Barta and Temple with polynomials for a linear-plus-quadratic potential in a ball

(a) A particle in the unit ball, with ψ = 0 on the boundary, has H = −∇² + V with V = 8r + 2r² (ħ²/2m = 1). E₀ is its lowest energy. Enclose E₀.
(b) As in (a), with V = 8r + 8r².

Bounds are rounded outwards (lower ones down, upper ones up), the second level without V is rounded down, and energy variances are rounded up. Gaps and percentages come from the rounded numbers as printed.

(a) The ground state has no node, so work among radial states. Here ∇²ψ = ψ″ + 2ψ′/r, with weight r².

If ψ > 0 inside, Barta's inequality gives E₀ ≥ inf U, where U = Hψ/ψ.

For ψ = (1 − r)(1 − r/2) = 1 − 3r/2 + r²/2, Hψ = 3/r − 3 + 8r − 10r² + r³ + r⁴, and
  r(2 − r)(U − 99/8) = 6 − 99r/4 + 227r²/8 − 4r³ − 2r⁴ = (r − 1/2)²[(1 − r)(8 + 2r) + 29/2] + (3/8)(1 − r)² ≥ 0
so E₀ ≥ 99/8 = 12.375.

For ψ = (1 − r)(1 + r/4 − r²/2) = 1 − 3r/4 − 3r²/4 + r³/2, Hψ = 3/(2r) + 9/2 + 2r − 4r² − 15r³/2 + 5r⁴/2 + r⁵, and
  r(4 + r − 2r²)(U − 13) = 6 − 28r + 19r² + 42r³ − 14r⁴ − 4r⁵ = (r − 1/3)²[r(1 − r)(62/3 + 4r) + 32r/3 + 1949/105] + (21904/945)(r − 61/148)² ≥ 0
so E₀ ≥ 13.

Without V the second level of this sector is 4π² > 39. As
  V = 8r + 2r² ≥ 0
H's second level is E₁ ≥ 39 = ρ. If E₁ ≥ ρ, then (H − E₀)(H − ρ) ≥ 0, so a state of mean energy η < ρ and variance σ² gives Temple's bounds η − σ²/(ρ − η) ≤ E₀ ≤ η.

For ψ = 1 − r/2 − 5r²/4 + 3r³/4, (H − 14)ψ = 1/r − 13/2 + 6r + 31r²/2 − 43r³/2 + 7r⁴/2 + 3r⁵/2. Averaging over the normalized measure, ⟨rⁿ⟩ = 3/(n + 3). Then
  ‖ψ‖² = ⟨1 − r − 9r²/4 + 11r³/4 + 13r⁴/16 − 15r⁵/8 + 9r⁶/16⟩ = 1 − 3/4 − 27/20 + 11/8 + 39/112 − 45/64 + 3/16 = 241/2240
  (ψ, (H − 14)ψ) = ⟨1/r − 7 + 8r + 171r²/8 − 333r³/8 − 5r⁴/8 + 153r⁵/4 − 85r⁶/4 + 3r⁷/4 + 9r⁸/8⟩ = 3/2 − 7 + 6 + 513/40 − 333/16 − 15/56 + 459/32 − 85/12 + 9/40 + 27/88 = 1363/36960
  ‖(H − 14)ψ‖² = ⟨1/r² − 13/r + 217/4 − 47r − 417r²/2 + 945r³/2 − 241r⁴/4 − 644r⁵ + 2355r⁶/4 − 104r⁷ − 209r⁸/4 + 21r⁹/2 + 9r¹⁰/4⟩ = 3 − 39/2 + 217/4 − 141/4 − 1251/10 + 945/4 − 723/28 − 483/2 + 785/4 − 156/5 − 57/4 + 21/8 + 27/52 = 993/3640
so η = 14 + (1363/36960)/(241/2240) = 114068/7953 and σ² = (993/3640)/(241/2240) − (2726/7953)² < 2.42. Thus E₀ ≥ 114068/7953 − 2.42/(39 − 114068/7953) > 14.244.

So 14.244 ≤ E₀ ≤ 14.343, a gap of 0.99% of the kinetic energy (9.98). Numerically (uncertified) E₀ ≈ 14.3259. On the same scale the lower bounds 12.375, 13.000 and 14.244 miss it by 20%, 13% and 0.82%, and the upper by 0.17%.

(b) For ψ = (1 − r)(1 − r/2) = 1 − 3r/2 + r²/2, Hψ = 3/r − 3 + 8r − 4r² − 8r³ + 4r⁴, and
  r(2 − r)(U − 41/3) = 6 − 82r/3 + 89r²/3 + 8r³ − 8r⁴ = (r − 1/2)²[(1 − r)(8 + 8r) + 44/9] + (169/9)(r − 5/13)² ≥ 0
so E₀ ≥ 41/3 > 13.66.

As
  V = 8r + 8r² ≥ 0
H's second level is E₁ ≥ 39 = ρ.

For ψ = 1 − 3r/4 − 3r²/4 + r³/2, (H − 16)ψ = 3/(2r) − 23/2 + 14r + 14r² − 20r³ − 2r⁴ + 4r⁵. Averaging over the normalized measure, ⟨rⁿ⟩ = 3/(n + 3). Then
  ‖ψ‖² = ⟨1 − 3r/2 − 15r²/16 + 17r³/8 − 3r⁴/16 − 3r⁵/4 + r⁶/4⟩ = 1 − 9/8 − 9/16 + 17/16 − 9/112 − 9/32 + 1/12 = 65/672
  (ψ, (H − 16)ψ) = ⟨3/(2r) − 101/8 + 43r/2 + 103r²/8 − 187r³/4 + 19r⁴/2 + 55r⁵/2 − 23r⁶/2 − 4r⁷ + 2r⁸⟩ = 9/4 − 101/8 + 129/8 + 309/40 − 187/8 + 57/14 + 165/16 − 23/6 − 6/5 + 6/11 = −73/18480
  ‖(H − 16)ψ‖² = ⟨9/(4r²) − 69/(2r) + 697/4 − 280r − 186r² + 846r³ − 306r⁴ − 708r⁵ + 456r⁶ + 192r⁷ − 156r⁸ − 16r⁹ + 16r¹⁰⟩ = 27/4 − 207/4 + 697/4 − 210 − 558/5 + 423 − 918/7 − 531/2 + 152 + 288/5 − 468/11 − 4 + 48/13 = 3019/4004
so η = 16 + (−73/18480)/(65/672) = 57054/3575 and σ² = (3019/4004)/(65/672) − (146/3575)² < 7.8. Thus E₀ ≥ 57054/3575 − 7.8/(39 − 57054/3575) > 15.62.

So 15.62 ≤ E₀ ≤ 15.96, a gap of 3.4% of the kinetic energy (10.1). Numerically (uncertified) E₀ ≈ 15.856. On the same scale the lower bounds 13.66 and 15.62 miss it by 22% and 2.3%, and the upper by 1.0%.